How much frustration a ferromagnet on a six-coordinated hexagonal net survives, J = (−1, J₂, −1)

Spins 1/2 sit on an infinite six-coordinated hexagonal net. Its 3D cell has six sites (A1 to A6), and A4(1,0,−1) is A4 shifted by (1,0,−1) cells. Each cell's 18 bonds form three symmetry classes:
class 1, J₁ = −1: A1–A2, A1–A4(1,0,−1), A2–A4(1,0,0), A3–A5(0,0,−1), A3–A6, A5–A6 (making chains)
class 2, J₂ > 0: A1–A2(1,1,0), A1–A4(1,1,−1), A2–A4, A3–A5(0,−1,−1), A3–A6(−1,−1,0), A5–A6(−1,0,0) (making chains)
class 3, J₃ = −1: A1–A3, A1–A3(0,0,1), A2–A6(0,−1,0), A2–A6(0,−1,1), A4–A5, A4–A5(0,0,1) (making chains)
H = Σ J Sᵢ·Sⱼ counts each bond once, with ħ = 1. Bound J₂*, the largest J₂ at which the fully polarized state is a ground state.

Bounds are rounded outwards (lower ones down, upper ones up), and a tiny safety margin can shift even round values. Gaps and percentages come from the printed bounds.

Let p₁, p₂, p₃ average the singlet projector Π = 1/4 − S·S by class. A cell's energy exceeds the polarized state's by 6p₁ − 6J₂p₂ + 6p₃. Three spins obey aΠ₁₂ + bΠ₂₃ ≥ Π₁₃/(1/a + 1/b) for a, b > 0, like conductances in series. The path A1–A4(1,0,−1)–A5(1,0,0)–A6(1,0,0)–A2(1,1,0) spans a class-2 bond. Sharing each ferromagnetic coupling among that path's symmetry copies gives 1/2 to each of its two class-1 bonds and 1/2 to each of its two class-3 bonds. So J₂* ≥ 1/(2 × 2 + 2 × 2) = 1/8.

To test magnons of long wavelength, tilt the spins by small angles proportional to u = 0, −3, 3, 1, 2, 6 on A1, A2, A3, A4, A5, A6, growing by 0, 12 and 0 per cell along the axes. A bond's Π is then proportional to (Δu)², and by class Σ(Δu)² is 2 × 1² + 2 × 3² + 2 × 4² = 52, 2 × 4² + 2 × 9² + 2 × 13² = 532 and 2 × 1² + 4 × 3² = 38. So J₂* ≤ (52 + 38)/532 = 45/266 < 0.170.

This optimized state lies below the polarized one for J₂ over its entry, by interval arithmetic.
state | J₂* ≤
one magnon, with Bloch phases (1°, 1°, 0°) per cell | 0.167
A search for compact bound states of two, three or four magnons found none that beats one magnon.

Spread the coefficients of 6p₁ − 6J₂p₂ + 6p₃ over a cluster to make an operator W, perhaps with added terms whose weights cancel over equivalent places. If W ≥ 0, then summing its symmetry copies shows that no state lies below the polarized one, so J₂* ≥ J₂. Here are six of 49 clusters tried with tuned weights, each the best trade-off of bound and simplicity in its size range, except V, picked as a weaker contrast:
I, a pentagon with two of its 20 neighbours: A1, A2, A4, A5, A3(0,0,1), A6, A6(0,0,1)
II, a pentagon with four of its 20 neighbours: A1, A3, A6, A5, A3(0,0,1), A2, A4, A5(1,0,0), A4(1,0,−1)
III, a hexagon with five of its 24 neighbours: A1, A2, A4, A2(−1,0,0), A6(−1,−1,0), A3, A3(0,0,1), A5, A5(0,−1,0), A6(−1,−1,1), A6(0,−1,0)
IV, a hexagon with seven of its 24 neighbours: A1, A2, A1(−1,−1,0), A3(−1,−1,0), A6(−1,−1,0), A3, A5(0,−1,0), A6(0,−1,0), A3(0,0,1), A4(0,−1,−1), A5(0,−1,−1), A4(0,0,−1), A2(−1,0,−1)
V, a hexagon with seven of its 24 neighbours: A1, A2, A4, A2(−1,0,0), A6(−1,−1,0), A3, A3(0,0,1), A5, A5(0,−1,0), A6(−1,−1,1), A6(0,−1,0), A1(−1,−1,0), A3(−1,−1,0)
VI, a hexagon with eight of its 24 neighbours: A1, A2, A1(−1,−1,0), A3(−1,−1,0), A6(−1,−1,0), A3, A5(0,−1,0), A6(0,−1,0), A3(0,0,1), A4(0,−1,−1), A5(0,−1,−1), A4(0,0,−1), A2(−1,0,−1), A5(0,0,−1)
The table has the best J₂ at which a search by Newton's method certified each, to 0.001, with the number of free weights in brackets.
cluster | sites | equal weights | tuned weights | added pair terms | added four-site terms | gap relative to 0.167 | seconds
I | 7 | 0.083 | 0.124 (4) | 0.127 (9) | none free | 24% | 0.3
II | 9 | 0.111 | 0.124 (8) | 0.131 (18) | 0.131 (39) | 22% | 2
III | 11 | 0.056 | 0.136 (12) | 0.142 (33) | not run | 15% | 12
IV | 13 | 0.055 | 0.138 (15) | 0.144 (54) | not run | 14% | 69
V | 13 | 0.042 | 0.136 (15) | 0.145 (52) | not run | 13% | 93
VI | 14 | 0.101 | 0.143 (17) | 0.146 (65) | not run | 13% | 87

At J₂ = 0.13, number the sites of III from 1 to 11 and share out these weights evenly:
Π, class 1, total 6: 2.08 over 1–2; 0.86 over 3–4; 1.9 over 7–8; 1.16 over 9–11
Π, class 2, total −0.78: −0.3 over 2–3; 0 over 5–6; 0.12 over 5–9; −0.35 over 7–9; −0.25 over 7–10
Π, class 3, total 6: 0.05 over 1–6; 1.98 over 1–7; 1.02 over 2–11; 1.75 over 3–8; 0.36 over 4–5; 0.84 over 4–10
Interval Cholesky factorization proves W ≥ 0.0097 outside the polarized multiplet, where it vanishes, so J₂* ≥ 0.13. The table's 0.136 comes from a separate certificate at that J₂, with the weights tuned to seven decimals.

The best lower bound is the table's entry for VI with added pair terms, whose certificate isn't printed. So 0.146 ≤ J₂* ≤ 0.167. Cluster VI closes 50% of the distance from 0.125 to 0.167. No state tried beats the single magnon's 0.167, but the bounds leave room for one.